A sum of squares for the XY model on a bow tie

Each site has a spin ½ with Pauli matrices X, Y, Z, and a string is a product of these. Enclose the lowest eigenvalue E₀ of
  (a) H = −2X₁X₂ + 3X₁X₃ + 3X₂X₃ + 3X₃X₄ + 3X₃X₅ − 2X₄X₅ + 2Y₁Y₂ + 2Y₁Y₃ + Y₂Y₃ + 2Y₃Y₄ + Y₃Y₅ + 2Y₄Y₅
  (b) H = 2X₁X₂ + 2X₁X₃ + 2X₂X₃ + 2X₃X₄ + 2X₃X₅ + 2X₄X₅ + Y₁Y₂ + Y₁Y₃ + Y₂Y₃ + Y₃Y₄ + Y₃Y₅ + Y₄Y₅
  (c) H = −2X₁X₂ − 2X₁X₃ − 2X₂X₃ − 2X₃X₄ − 2X₃X₅ − 2X₄X₅ − 3Y₁Y₂ − 3Y₁Y₃ − 3Y₂Y₃ − 3Y₃Y₄ − 3Y₃Y₅ − 3Y₄Y₅

Bounds are rounded outwards (lower ones down, upper ones up). Unless stated otherwise, percentages come from the rounded numbers as printed.

(a) Giving each term its own lowest eigenvalue, E₀ ≥ −26. The aim is to write the energy as a constant plus squares A†A, whose means cannot be negative. H is unchanged by the site permutation (1 4)(2 5). Average the ground state over the group that this generates, and write ≃ between operators that then have equal means. Then H ≃ −4X₁X₂ + 6X₁X₃ + 6X₂X₃ + 4Y₁Y₂ + 4Y₁Y₃ + 2Y₂Y₃. In A†A, two strings with real coefficients leave a cross term only if they commute, and a relative factor i reverses that. Take
  A₁ = 9 + 8X₂X₃ + 3Y₁Y₂ + 3Y₁Y₃ + Y₂Y₃ − 2iX₃Z₄Y₅
    A₁†A₁ = 168 + 144X₂X₃ + 60Y₁Y₂ + 60Y₁Y₃ + 36Y₂Y₃ − 16Z₂Z₃ − 12Y₁Z₃Z₄Y₅ − 4Y₂Z₃Z₄Y₅ ≃ 168 + 144X₂X₃ + 60Y₁Y₂ + 60Y₁Y₃ + 36Y₂Y₃ − 16Z₂Z₃ − 12Z₁Y₂Z₃Y₄ − 4Z₁Y₂Z₃Y₅
  A₂ = 9X₃ + 8X₄ + 3iY₁Z₃ + iY₂Z₃ − iY₃Z₅ + 3iZ₄Y₅
    A₂†A₂ = 165 + 144X₃X₄ + 54Y₁Y₃ + 18Y₂Y₃ + 18Z₃Z₅ + 48Y₄Y₅ + 6Y₁Y₂ + 18Y₁Z₃Z₄Y₅ + 6Y₂Z₃Z₄Y₅ ≃ 165 + 144X₁X₃ + 54Y₁Y₃ + 18Y₂Y₃ + 18Z₂Z₃ + 54Y₁Y₂ + 18Z₁Y₂Z₃Y₄ + 6Z₁Y₂Z₃Y₅
Let W = 3A₁†A₁ + 2A₂†A₂, and compare it with the energy term by term:
operator | coefficient in W | in 72H
X₁X₂ | 0 | −288
X₁X₃ | 2·144 = 288 | 432
X₂X₃ | 3·144 = 432 | 432
Y₁Y₂ | 3·60 + 2·54 = 288 | 288
Y₁Y₃ | 3·60 + 2·54 = 288 | 288
Y₂Y₃ | 3·36 + 2·18 = 144 | 144
Z₂Z₃ | 3·(−16) + 2·18 = −12 | 0
Z₁Y₂Z₃Y₄ | 3·(−12) + 2·18 = 0 | 0
Z₁Y₂Z₃Y₅ | 3·(−4) + 2·6 = 0 | 0
1 | 3·168 + 2·165 = 834 | 0
So 72H ≃ W − 834 − 288X₁X₂ + 144X₁X₃ + 12Z₂Z₃. As ⟨W⟩ ≥ 0 and no string's mean exceeds 1 in size, E₀ ≥ (−834 − 288 − 144 − 12)/72 = −71/4 = −17.75.

For an upper bound, take these blocks side by side (unnormalized, with Z = 1 on ↑):
  3|↑↑⟩ + 2|↑↓⟩ + 2|↓↑⟩ + 3|↓↓⟩ on sites 1 and 2, with ⟨X₁⟩ = ⟨X₂⟩ = 12/13, ⟨Y₁⟩ = ⟨Y₂⟩ = 0, ⟨X₁X₂⟩ = 1, ⟨Y₁Y₂⟩ = −5/13
  6|↑↑↑⟩ + 4|↑↑↓⟩ + 5|↑↓↑⟩ + 7|↑↓↓⟩ − 7|↓↑↑⟩ − 5|↓↑↓⟩ − 4|↓↓↑⟩ − 6|↓↓↓⟩ on sites 3, 4 and 5, with ⟨X₃⟩ = −62/63, ⟨Y₃⟩ = 0, ⟨X₃X₄⟩ = −59/63, ⟨X₃X₅⟩ = −58/63, ⟨Y₃Y₄⟩ = −11/63, ⟨Y₃Y₅⟩ = 2/63, ⟨X₄X₅⟩ = 62/63, ⟨Y₄Y₅⟩ = −22/63
A term's mean is the product of its parts' means in the blocks. This gives ⟨H⟩ = −2 + 3·(12/13)·(−62/63) + 3·(12/13)·(−62/63) + 3·(−59/63) + 3·(−58/63) − 2·(62/63) + 2·(−5/13) + 2·(−11/63) + 2/63 + 2·(−22/63) ≤ −16.7753.

Hence −17.75 ≤ E₀ ≤ −16.7753, a gap of 5.8% of the trial energy's depth below the spectrum's mean (at 0). Numerically (uncertified) E₀ ≈ −16.9923, so the lower bound has 78% of the slack. Of the unrounded lower bound's slack in the ground state, in shares rounded to add up, the squares in turn hold 39%, 16%, and the leftover terms 45%.

(b) Term by term, E₀ ≥ −18. H is unchanged by the site permutations (1 4 2 5) and (1 2). Average the ground state over the group that these generate, and write ≃ between operators that then have equal means. Then H ≃ 4X₁X₂ + 8X₁X₃ + 2Y₁Y₂ + 4Y₁Y₃. Take
  A₁ = 1 + Y₃Y₄ + Y₃Y₅ + Y₄Y₅
    A₁² = 4 + 4Y₃Y₄ + 4Y₃Y₅ + 4Y₄Y₅ ≃ 4 + 8Y₁Y₃ + 4Y₁Y₂
  A₂ = Y₁Y₃ − iY₁X₂Z₃ − iZ₁X₂Y₃ − Z₁Z₃
    A₂†A₂ = 4 + 4X₂X₃ + 4X₁X₂ + 4X₁X₃ ≃ 4 + 8X₁X₃ + 4X₁X₂
Let W = A₁² + 2A₂†A₂:
operator | in W | in 2H
X₁X₂ | 2·4 = 8 | 8
X₁X₃ | 2·8 = 16 | 16
Y₁Y₂ | 4 | 4
Y₁Y₃ | 8 | 8
1 | 4 + 2·4 = 12 | 0
So 2H ≃ W − 12. As ⟨W⟩ ≥ 0, E₀ ≥ −6.

For an upper bound, take these blocks side by side:
  |↑↓⟩ − |↓↑⟩ on sites 1 and 2, with ⟨X₁⟩ = ⟨Y₁⟩ = ⟨X₂⟩ = ⟨Y₂⟩ = 0, ⟨X₁X₂⟩ = ⟨Y₁Y₂⟩ = −1
  |↑↓↓⟩ − |↓↑↓⟩ on sites 3, 4 and 5, with ⟨X₃⟩ = ⟨Y₃⟩ = ⟨X₃X₅⟩ = ⟨Y₃Y₅⟩ = ⟨X₄X₅⟩ = ⟨Y₄Y₅⟩ = 0, ⟨X₃X₄⟩ = ⟨Y₃Y₄⟩ = −1
This gives ⟨H⟩ = 2·(−1) + 2·(−1) − 1 − 1 = −6. The bounds meet, so E₀ = −6.

(c) Term by term, E₀ ≥ −30. Average as before. Then H ≃ −4X₁X₂ − 8X₁X₃ − 6Y₁Y₂ − 12Y₁Y₃. Take
  A₁ = 6 − 9X₂X₃ − 4Y₁Y₃ + 8iY₁Z₂X₃ + 2iY₃X₄Z₅
    A₁†A₁ = 201 − 108X₂X₃ − 48Y₁Y₃ − 144Y₁Y₂ + 36X₂Z₃X₄Z₅ − 64Z₂Z₃ ≃ 201 − 108X₁X₃ − 48Y₁Y₃ − 144Y₁Y₂ + 36Z₁X₂Z₃X₄ − 64Z₁Z₃
  A₂ = 8Y₁ − 7Y₃ + 3iZ₁X₂ − 3iZ₂X₃ − iX₁Z₃ + iX₂Z₃ − 2iZ₃X₄ − iZ₃X₅
    A₂†A₂ = 138 − 112Y₁Y₃ − 50X₁X₂ − 10Z₁Z₃ + 42Z₂Z₃ − 14X₁X₃ + 14X₂X₃ − 28X₃X₄ − 14X₃X₅ − 12Z₁X₂Z₃X₄ − 6Z₁X₂Z₃X₅ − 6Y₂Y₃ + 4X₁X₄ + 2X₁X₅ − 4X₂X₄ − 2X₂X₅ + 4X₄X₅ ≃ 138 − 118Y₁Y₃ − 46X₁X₂ + 32Z₁Z₃ − 42X₁X₃ − 18Z₁X₂Z₃X₄
Let W = A₁†A₁ + 2A₂†A₂:
operator | in W | in 24H
X₁X₂ | 2·(−46) = −92 | −96
X₁X₃ | −108 + 2·(−42) = −192 | −192
Y₁Y₂ | −144 | −144
Y₁Y₃ | −48 + 2·(−118) = −284 | −288
Z₁X₂Z₃X₄ | 36 + 2·(−18) = 0 | 0
Z₁Z₃ | −64 + 2·32 = 0 | 0
1 | 201 + 2·138 = 477 | 0
So 24H ≃ W − 477 − 4X₁X₂ − 4Y₁Y₃. Thus E₀ ≥ (−477 − 4 − 4)/24 = −485/24 ≥ −20.2084.

For an upper bound, take these blocks side by side:
  −2i|↑↑⟩ + 3|↑↓⟩ + 3|↓↑⟩ + 2i|↓↓⟩ on sites 1 and 2, with ⟨X₁⟩ = ⟨X₂⟩ = 0, ⟨Y₁⟩ = ⟨Y₂⟩ = 12/13, ⟨X₁X₂⟩ = 5/13, ⟨Y₁Y₂⟩ = 1
  −3i|↑↑↑⟩ + 6|↑↑↓⟩ + 6|↑↓↑⟩ + 5i|↑↓↓⟩ + 5|↓↑↑⟩ + 6i|↓↑↓⟩ + 6i|↓↓↑⟩ − 3|↓↓↓⟩ on sites 3, 4 and 5, with ⟨X₃⟩ = 0, ⟨Y₃⟩ = ⟨Y₄Y₅⟩ = 51/53, ⟨X₃X₄⟩ = ⟨X₃X₅⟩ = 12/53, ⟨Y₃Y₄⟩ = ⟨Y₃Y₅⟩ = 48/53, ⟨X₄X₅⟩ = 21/53
This gives ⟨H⟩ = −2·(5/13) − 2·(12/53) − 2·(12/53) − 2·(21/53) − 3 − 3·(12/13)·(51/53) − 3·(12/13)·(51/53) − 3·(48/53) − 3·(48/53) − 3·(51/53) ≤ −19.1175.

Hence −20.2084 ≤ E₀ ≤ −19.1175, a gap of 5.7% of the trial energy's depth below the spectrum's mean (at 0). Numerically E₀ ≈ −19.7499, so the upper bound has 58% of the slack. The squares hold 24%, 50%, and the leftover terms 26%.